A ring of 19 squares around 1/3 of a flux quantum

· A B C D ·
· E ○ ○ F ·
G H I J K ·
L M N O P Q
· R · · S ·

A flux f = 1/3 threads the hole ○, and the lettered unit squares are field-free, with Neumann walls. Bound the lowest eigenvalue λ₁ of the continuum magnetic Laplacian.

Bounds, including those on the difference between two levels, are rounded outwards (lower ones down, upper ones up). Gaps and that difference come from the printed bounds.

For an upper bound, let ψ have constant modulus, and let its phase change only across the strips from the hole to the outside: B, C, E and F of length 1; IN and JO of length 2. They add like resistors, to Σ1/length = 5, so λ₁ ≤ (2π/3)²/(19×5) ≤ 0.0462.

From below, split ψ into its means on the squares and a remainder, which costs at least π². That gives 1/λ₁ ≤ 1/a + 1/π², where a is the lowest level of the squares' graph Laplacian, with the phase 2π/3 on HI and MN. Less 0.0232, that matrix has these Gaussian pivots:

square | neighbours | diagonal | pivot
A | B E | 1.9768 | 1.977
B | A C | 1.9768 | 1.471
C | B D | 1.9768 | 1.297
D | C F | 1.9768 | 1.206
E | A H | 1.9768 | 1.147
F | D K | 1.9768 | 1.105
G | H L | 1.9768 | 1.977
H | E G I M | 3.9768 | 2.566
I | H J N | 2.9768 | 2.587
J | I K O | 2.9768 | 2.590
K | F J P | 2.9768 | 1.682
L | G M | 1.9768 | 1.353
M | H L N R | 3.9768 | 2.394
N | I M O | 2.9768 | 1.856
O | J N P | 2.9768 | 1.685
P | K O Q S | 3.9768 | 2.390
Q | P | 0.9768 | 0.558
R | M | 0.9768 | 0.241
S | P | 0.9768 | 0.00059

All 19 are positive, so a > 0.0232 and λ₁ ≥ 0.0231. On Crouzeix–Raviart triangles of diameter h:

h | edges | Liu's bound | linear Ritz | gap/Ritz | time
1 | 129 | 0.0255 | 0.0317 | 20% | 10 ms
1/2 | 486 | 0.0270 | 0.0295 | 8.5% | 30 ms
1/4 | 1884 | 0.02770 | 0.02867 | 3.4% | 60 ms
1/8 | 7416 | 0.02797 | 0.02837 | 1.4% | 0.3 s

Given Liu's bound on a higher level, Lehmann–Goerisch with quartic elements encloses two.

f | graph bound | given | λ₁ | λ₂ | strips' bound
1/16 | 0.000916 | λ₃ ≥ 0.294 | 0.001111 to 0.001112 | 0.2531 to 0.2533 | π²/6080 ≤ 0.00163
1/8 | 0.00362 | λ₃ ≥ 0.313 | 0.004404 to 0.004405 | 0.2310 to 0.2311 | π²/1520 ≤ 0.00650
1/4 | 0.0138 | λ₃ ≥ 0.345 | 0.01685 to 0.01686 | 0.1868 to 0.1869 | π²/380 ≤ 0.0260
1/3 | 0.0231 | λ₃ ≥ 0.36 | 0.02816 to 0.02817 | 0.1606 to 0.1607 | 4π²/855 ≤ 0.0462
3/8 | 0.0278 | λ₃ ≥ 0.366 | 0.03391 to 0.03392 | 0.1495 to 0.1496 | 9π²/1520 ≤ 0.0585
7/16 | 0.0336 | λ₃ ≥ 0.371 | 0.04105 to 0.04106 | 0.1371 to 0.1372 | 49π²/6080 ≤ 0.0796
1/2 | 0.0360 | λ₃ ≥ 0.373 | 0.04395 to 0.04397 | 0.1325 to 0.1326 | π²/95 ≤ 0.104

At f = 1/2 they avoid crossing by 0.0885 to 0.0887, and the lower quartic state has these probabilities, in percent and uncertified:

  · 1.6 0.4 0.2 1.0   ·
  · 3.6   ○   ○ 2.8   ·
6.8 6.2 6.6 6.3 5.5   ·
7.4 7.3 7.2 7.0 7.1 7.4
  · 7.9   ·   · 7.7   ·